The C1–C2 spin correlation in CH₂CHCHNH from density matrices under an energy cap

C₃H₅N is the planar all-trans zigzag CH₂–CH–CH–NH, numbered 1 to 4 in that order. Its chain bonds lie in the yz plane at ±30° to +y, with the even atoms towards +z, and all its angles are 120°, with the zigzag continued by the H on N4. It has C1–C2 = 1.34, C2–C3 = 1.46, C3–N4 = 1.27, C–H = 1.09 and N–H = 1.01 Å. Ĥ is the Coulomb Hamiltonian of 4 π electrons (26 more are frozen) in 4 orbitals: π₁² π₂² of Hartree–Fock (RHF) in cc-pVDZ, and the 2 virtual π combinations closest to the STO-3G space. Its rounded integrals define a finite-basis problem, not the continuum one. Energies are in mEh, with totals counted from E(RHF) = −170.933 Eh. The Fock levels are π₁ −478 (38% on C3), π₂ −357 (40% on C1), π₃ 201 (33% on C1) and π₄ 374 (35% on C2). Percentages are uncertified weights of orbitals on atoms and, below, of vectors in excitations i → a of the RHF determinant (only the largest are listed).

ψ is the lowest of 20 ¹A′ states (in Cs), and A is the C1–C2 spin correlation, the scalar product of the π spins on the two atoms. Operators are projected on these states. Atomic orbitals are the valence STO-3G functions, projected on the active orbitals and Löwdin-orthogonalized. Enclose ⟨A⟩ in ψ by semidefinite programs over the 86 elements of the one- and two-electron density matrices, given the electron number N, the spin S and an upper bound U on the energy. Bounds are rounded outwards. Widths are taken from the printed bounds; other table entries, intermediate steps and diagnostics use unrounded values.

On the ¹A′ states, verified factorizations give A₋ = −0.75 ≤ A ≤ A₊ = 0.25. Every state has ⟨O†O⟩ ≥ 0 for O ~ aa (D), a†a† (Q) and a†a (G), and ⟨O†O + OO†⟩ ≥ 0 for aaa (T1) and a†aa (T2). For O ~ a†a that keep its spin and spatial symmetry, the eigenstate ψ also obeys 6 Brillouin equations ⟨[Ĥ, O]⟩ = 0 (B) and, being the lowest, stability, ⟨[O†, [Ĥ, O]]⟩ ≥ 0 (St). So ⟨A⟩ lies between the extremes of A over all density matrices that pass these tests and have ⟨Ĥ⟩ ≤ U; no gap is needed. With U = −54.30, from full CI, verified dual solutions give these intervals, whose widths are in units of 0.128, the distance from RHF's −0.342 to the uncertified true −0.470:
conditions | largest block | seconds | energy ≥ | ⟨A⟩ | width
D and occupations ≤ 2 | 10 | 0.031 | −566 | [−0.73, 0.20] | 7.3
DQ | 10 | 0.032 | −71 | [−0.62, −0.35] | 2.1
DQG | 16 | 0.054 | −55.4 | [−0.497, −0.440] | 0.45
DQG + B | 16 | 0.053 | −55.4 | [−0.494, −0.443] | 0.40
DQG + T1 + T2 | 64 | 0.21 | −54.312 | [−0.4734, −0.4672] | 0.048
DQG + T1 + T2 + B | 64 | 0.21 | −54.312 | [−0.4731, −0.4675] | 0.044

B removes 11% of the DQG width. It cannot raise the energy bound, since the relaxed set is closed under orbital rotations. T1 and T2 take the distance from that bound to U from 1.1 to 0.012, for which a square-root law predicts a width of 0.057×√(0.012/1.1) ≈ 0.0060; it is 0.0062. Keeping occupations between 0 and 2, DQG + B gives [−0.502, −0.431] without D, [−0.497, −0.438] without Q and [−0.61, −0.36] without G.

On states of this N and S, with the squares O†O sorted by O's spin, the DQG certificates read, with rounded multipliers, A + 0.497 ⪰ 0.0134(U − Ĥ) + squares, whose mean in ψ includes 46% from triplet G, 33% from singlet G and 11% from singlet D; and −0.440 − A ⪰ 0.0139(U − Ĥ) + squares, whose mean in ψ includes 36% from singlet G, 27% from triplet G and 18% from singlet D. DQG's extreme one-electron density matrices (uncertified) differ most in:
element | at the minimum | in ψ | at the maximum
π₂–π₄ | 0.028 | 0.015 | −0.015
π₁–π₃ | −0.004 | 0.007 | 0.037
π₂ | 1.895 | 1.914 | 1.926
π₄ | 0.066 | 0.051 | 0.044
The minimum has |⟨[Ĥ, O]⟩| = 17 for the rotation of π₂ into π₄, and a violated doublet T2 condition, led by a†(π₂) a(π₃) a(π₁). The maximum has |⟨[Ĥ, O]⟩| = 18 for the rotation of π₂ into π₄, and a violated doublet T2 condition, led by a†(π₂) a(π₃) a(π₁).

Looser caps give these intervals, beside the extremes over genuine states under the same cap:
cap U | all ¹A′ states (uncertified) | DQG | DQG + B | DQG + B + St
none | – | [A₋, A₊] | [A₋, A₊] | [A₋, A₊]
0 (RHF) | [−0.65, −0.24] | [−0.65, −0.23] | [−0.64, −0.25] | [−0.64, −0.26]
−52.5 (CISD) | [−0.507, −0.432] | [−0.515, −0.421] | [−0.511, −0.425] | [−0.511, −0.425]
−54.30 (full CI) | [−0.4733, −0.4673] | [−0.497, −0.440] | [−0.494, −0.443] | [−0.494, −0.443]

The RHF value, −0.34168, is first excluded by DQ, and DQG + T1 + T2 + B proves that correlation in this space lowers ⟨A⟩ by 0.1258 to 0.1315. ⟨A⟩ is negative, as DQ is the first to prove. Since separable states of two orbitals cannot go below −1/4, these two are entangled.